The order of the low levels of BBe⁷⁺ at R = 0.4 bohr

Two electrons move in the continuum around fixed nuclei: B and Be are a distance R apart, where R = 0.4. In atomic units Ĥ = h₁ + h₂ + 1/r₁₂, with h = −∇²/2 − 5/r_B − 4/r_Be. Energies omit the nuclear repulsion, 20/0.4 = 50. The point group is C∞v, of whose rotations about the z axis only multiples of 45° are used to sort the states. Levels are numbered 1¹Σ⁺, 2¹Σ⁺, … in each sector. How much of their order can be proved?

Bounds are rounded outwards (lower ones down, upper ones up). Gaps come from the printed numbers.

The states of h below −2.02 are counted by the eigenvalues above 1 of its Birman–Schwinger kernel. Expanding that in 1300 Sturmians, with a bound on the rest, shows that eigenvalue number 31 is at most 0.931, so there are only 30: 10×σ + 6×π + 3×δ + φ. Gaussian orbitals |i⟩ approximate those, and 3×σ + 2×π more allow for correlation. Bounds on their residuals prove h ≥ Σ eᵢ|i⟩⟨i| − 2.02(1 − P), where P projects on all 37. These are the main ones used below, with their radius about the centre of charge, their mean inverse distance from each kind of centre (which shows where they sit) and their e:

orbital | √⟨r²⟩ | ⟨1/r_B⟩ | ⟨1/r_Be⟩ | e
1σ | 0.322 | 4.68 | 3.52 | −23.703
2σ | 0.493 | 3.02 | 3.47 | −13.098
1π | 0.700 | 1.82 | 1.76 | −8.884
3σ | 0.958 | 1.54 | 1.37 | −7.564
4σ | 1.3 | 1.14 | 1.21 | −5.128
5σ | 1.2 | 1.10 | 1.11 | −4.714
2π | 1.2 | 1.03 | 1.03 | −4.576
1δ | 1.3 | 0.94 | 0.93 | −4.342
3π | 1.6 | 0.87 | 0.85 | −4.130
6σ | 1.9 | 0.77 | 0.71 | −3.686

Without repulsion a configuration has its bare energy, the sum of its e. A state with an electron outside P is only known to lie above −23.703 − 2.02 = −25.723, a ceiling on every bound from these orbitals. Bazley's projection restores part of the repulsion: by Cauchy–Schwarz, 1/r₁₂ is at least the operator that is (Q r₁₂ Q)⁻¹ on a set Q of configurations and 0 elsewhere, so that replacement lowers every level. Here Q holds all 1369 products, and the true Ĥ in the same space gives upper bounds (19 s). Each gap is relative to the level's distance below the one-electron ion at −23.698.

level | leading configuration (uncertified) | its bare energy | lower | upper | gap
1¹Σ⁺ | (1σ)² over 99% | −23.703 − 23.703 = −47.406 | −44.517 | −44.274 | 1.2%
1³Σ⁺ | 1σ 2σ over 99% | −23.703 − 13.098 = −36.801 | −34.999 | −34.948 | 0.45%
2¹Σ⁺ | 1σ 2σ 98% | −23.703 − 13.098 = −36.801 | −34.159 | −33.902 | 2.5%
1³Π | 1σ 1π 99% | −23.703 − 8.884 = −32.587 | −31.080 | −31.034 | 0.63%
1¹Π | 1σ 1π 98% | −23.703 − 8.884 = −32.587 | −30.864 | −30.741 | 1.7%
2³Σ⁺ | 1σ 3σ 99% | −23.703 − 7.564 = −31.267 | −30.085 | −30.061 | 0.38%
3¹Σ⁺ | 1σ 3σ 98% | −23.703 − 7.564 = −31.267 | −29.925 | −29.843 | 1.3%
3³Σ⁺ | 1σ 4σ 98% | −23.703 − 5.128 = −28.831 | −27.931 | −27.896 | 0.83%
4¹Σ⁺ | 1σ 4σ 96% | −23.703 − 5.128 = −28.831 | −27.842 | −27.758 | 2.1%
4³Σ⁺ | 1σ 5σ 97% | −23.703 − 4.714 = −28.417 | −27.450 | −27.401 | 1.3%
5¹Σ⁺ | 1σ 5σ 97% | −23.703 − 4.714 = −28.417 | −27.440 | −27.383 | 1.5%
2³Π | 1σ 2π 97% | −23.703 − 4.576 = −28.279 | −27.351 | −27.311 | 1.1%
2¹Π | 1σ 2π 97% | −23.703 − 4.576 = −28.279 | −27.342 | −27.297 | 1.3%
1³Δ | 1σ 1δ 97% | −23.703 − 4.342 = −28.045 | −27.212 | −27.139 | 2.1%
1¹Δ | 1σ 1δ 97% | −23.703 − 4.342 = −28.045 | −27.210 | −27.130 | 2.3%
3³Π | 1σ 3π 97% | −23.703 − 4.130 = −27.833 | −27.071 | −27.040 | 0.93%
3¹Π | 1σ 3π 95% | −23.703 − 4.130 = −27.833 | −27.021 | −26.961 | 1.8%
5³Σ⁺ | 1σ 6σ 97% | −23.703 − 3.686 = −27.389 | −26.748 | −26.723 | 0.83%

The same calculation puts every other level at −26.704 or above, so exactly 5·1 + 4·2 + 5·3 + 4·6 = 52 states lie lower, counting each level's spin and spatial degeneracy. The proved order is 1¹Σ⁺ < 1³Σ⁺ < 2¹Σ⁺ < 1³Π < 1¹Π < 2³Σ⁺ < 3¹Σ⁺ < 3³Σ⁺ < 4¹Σ⁺ < {4³Σ⁺, 5¹Σ⁺} < {2³Π, 2¹Π} < {1³Δ, 1¹Δ} < 3³Π < 3¹Π < 5³Σ⁺, with overlapping enclosures in braces.

Separate Temple–Lehmann bounds with correlated Gaussians narrow 1¹Σ⁺ to [−44.2849983, −44.2849754], 1³Σ⁺ to [−34.952433, −34.952213], 2¹Σ⁺ to [−33.92220, −33.92146] and 1³Π to [−31.039457, −31.038739].

Where one configuration makes up at least half of both a triplet and a singlet of the same symmetry, the best of these enclosures test Hund's rule. The means are those of the pure configuration in each spin:

configuration | levels | ⟨r₁₂⟩ | ⟨1/r₁₂⟩ | singlet − triplet | lower level
1σ 2σ | 1³Σ⁺, 2¹Σ⁺ | 0.622, 0.458 | 1.87, 3.03 | [1.030013, 1.030973] | triplet
1σ 1π | 1³Π, 1¹Π | 0.745, 0.673 | 1.59, 1.95 | [0.174739, 0.298457] | triplet
1σ 3σ | 2³Σ⁺, 3¹Σ⁺ | 0.946, 0.928 | 1.23, 1.49 | [0.136, 0.242] | triplet
1σ 4σ | 3³Σ⁺, 4¹Σ⁺ | 1.27, 1.27 | 0.954, 1.09 | [0.054, 0.173] | triplet
1σ 5σ | 4³Σ⁺, 5¹Σ⁺ | 1.14, 1.13 | 1.06, 1.10 | [−0.039, 0.067] | undecided
1σ 2π | 2³Π, 2¹Π | 1.18, 1.18 | 1.00, 1.03 | [−0.031, 0.054] | undecided
1σ 1δ | 1³Δ, 1¹Δ | 1.25, 1.25 | 0.933, 0.947 | [−0.071, 0.082] | undecided
1σ 3π | 3³Π, 3¹Π | 1.56, 1.54 | 0.810, 0.896 | [0.019, 0.110] | triplet